Moment bounds for a ligand-bridged chain of ions of spin 1/2, 1 and 1/2

The cluster has six orbitals and eight electrons, with model parameters in eV:
- ions A and C: orbital d₁ at ε = −2; U = 4
- ligands L and M: orbital p at ε = 0; no interaction
- ion B: orbitals d₁ and d₂ at ε = −4.4; U = 4, J = 0.8
Each atom has Σ εᵢnᵢ + U Σ nᵢ↑nᵢ↓, plus Kanamori's (U − 5J/2)nᵢnⱼ − 2J Sᵢ·Sⱼ + J(c†ᵢ↑c†ᵢ↓cⱼ↓cⱼ↑ + h.c.) for each pair of its orbitals. The hopping −t Σσ (c†ᵢσ cⱼσ + h.c.) has t = 0.6 for A(d₁)–L(p), B(d₁)–L(p), B(d₁)–M(p) and C(d₁)–M(p).

E(S) is this finite model's lowest energy with total spin S, measured from −11.2 eV, the rounded minimum without hopping. Do high-degree operators on single atoms or bilinears between atoms give the better lower bound?

Bounds are rounded outwards (lower ones down, upper ones up). Gaps and percentages come from the printed numbers, and those marked ≤ are rounded up.

Writing n(s) for n electrons with spin s, the interacting atoms have these lowest energies at and near their fillings:
- A and C: 0(0) at 0; 1(1/2) at −2; 2(0) at 0
- B: 1(1/2) at −4.4; 2(0) at −5.6; 2(1) at −7.2; 3(1/2) at −5.2

Without hopping, a lowest state has 1(1/2) on A, 2(0) on L, 2(1) on B, 2(0) on M and 1(1/2) on C, at −2 − 7.2 − 2. With it, numerical eigenvectors give E(0) ≤ −0.69791, E(1) ≤ −0.67103 and E(2) ≤ −0.60841. For certified lower bounds we minimize ⟨H⟩ over symmetric moments that make ⟨X†Y⟩ positive semidefinite for X and Y in one list for the whole cluster, in a state annihilated by Σnᵢ − 8, by the total Sᶻ − S and S⁺, and by operators that lead to an impossible sector. The list always has 1, c, c† and the bilinears within each atom.

One route adds the bilinears between atoms, which gives the D, Q and G conditions. The other makes each interacting atom's density matrix positive, and adds the spin-½ parts of its cubic operators c†cc and quintic ones c†c†ccc, with adjoints, in which just one orbital, a hopping one, appears an odd number of times. For example, with B's orbitals numbered in order, the commutator of c₁↑ with that atom's energy is −4.4c₁↑ + 4n₁↓c₁↑ + 1.6n₂↑c₁↑ + 2.4n₂↓c₁↑ − 0.8S⁻₂c₁↓ + 0.8c†₁↓c₂↓c₂↑. Spin dressing adds Sᶻc↑ + S⁻c↓, with an ion's spin and another atom's hopping electron.

constraints | moments for each S | seconds | E(0) ≥ | E(1) ≥ | E(2) ≥ | gap/|E(0)|
atomic density matrices | 44, 81, 81 | 0.5 | −1.120 | −1.029 | −0.60842 | 60%
those + cubic | 61, 115, 115 | 0.6 | −0.7383 | −0.7216 | −0.60842 | 5.8%
those + cubic + quintic | 73, 139, 139 | 0.5 | −0.7383 | −0.7210 | −0.60842 | 5.8%
DQG | 135, 314, 314 | 1 | −0.7005 | −0.67106 | −0.60842 | 0.37%
DQG + atomic density matrices | 138, 319, 319 | 1.9 | −0.7005 | −0.67105 | −0.60842 | 0.37%
both routes | 155, 353, 353 | 2.5 | −0.6995 | −0.67104 | −0.60842 | 0.23%
both + spin dressing | 225, 506, 506 | 4.1 | −0.69881 | −0.67104 | −0.60842 | 0.13%

For the singlet, which hopping takes down to −0.698 eV, the atomic route leaves 16 times the gap that DQG does. The trial states put the triplet 26.88 meV above the singlet, and the table proves at least 26.87 meV. These are some uncertified optimal moments for S = 0, each rounded on its own, where a hop is Σσ (c†c + h.c.).

mean of | first row | with cubic | DQG | last row | trial state, symmetrized
electrons in A(d₁) | 1.000 | 1.097 | 1.086 | 1.085 | 1.085
electrons in L(p) | 1.765 | 1.824 | 1.844 | 1.845 | 1.845
electrons in B(d₁) | 1.000 | 1.157 | 1.139 | 1.139 | 1.139
electrons in B(d₂) | 1.470 | 1.000 | 1.000 | 1.000 | 1.000
spin squared on A | 0.750 | 0.674 | 0.683 | 0.683 | 0.684
spin squared on B | 1.413 | 1.792 | 1.814 | 1.815 | 1.816
hop A(d₁)–L(p) | 0.881 | 0.645 | 0.596 | 0.594 | 0.592
hop L(p)–B(d₁) | 0.835 | 0.584 | 0.534 | 0.533 | 0.531
spin product of A and B | −0.640 | −0.811 | −0.847 | −0.848 | −0.849

Scaling every hopping changes the comparison as follows, leaving out S = 2 (within 1 meV throughout).

S | factor | E(S) ≤ | with cubic | gap | DQG | gap
0 | 0.25 | −0.044920 | −0.04515 | 0.51% | −0.044935 | 0.033%
0 | 0.5 | −0.17871 | −0.1822 | 2.0% | −0.17893 | 0.12%
0 | 2 | −2.4979 | −2.743 | 9.8% | −2.5110 | 0.52%
0 | 4 | −7.9342 | −8.312 | 4.8% | −7.9442 | 0.13%
1 | 0.25 | −0.044742 | −0.04506 | 0.71% | −0.044743 | ≤0.01%
1 | 0.5 | −0.17615 | −0.1808 | 2.6% | −0.17616 | ≤0.01%
1 | 2 | −2.40101 | −2.587 | 7.7% | −2.40114 | ≤0.01%
1 | 4 | −7.21798 | −7.396 | 2.5% | −7.21806 | ≤0.01%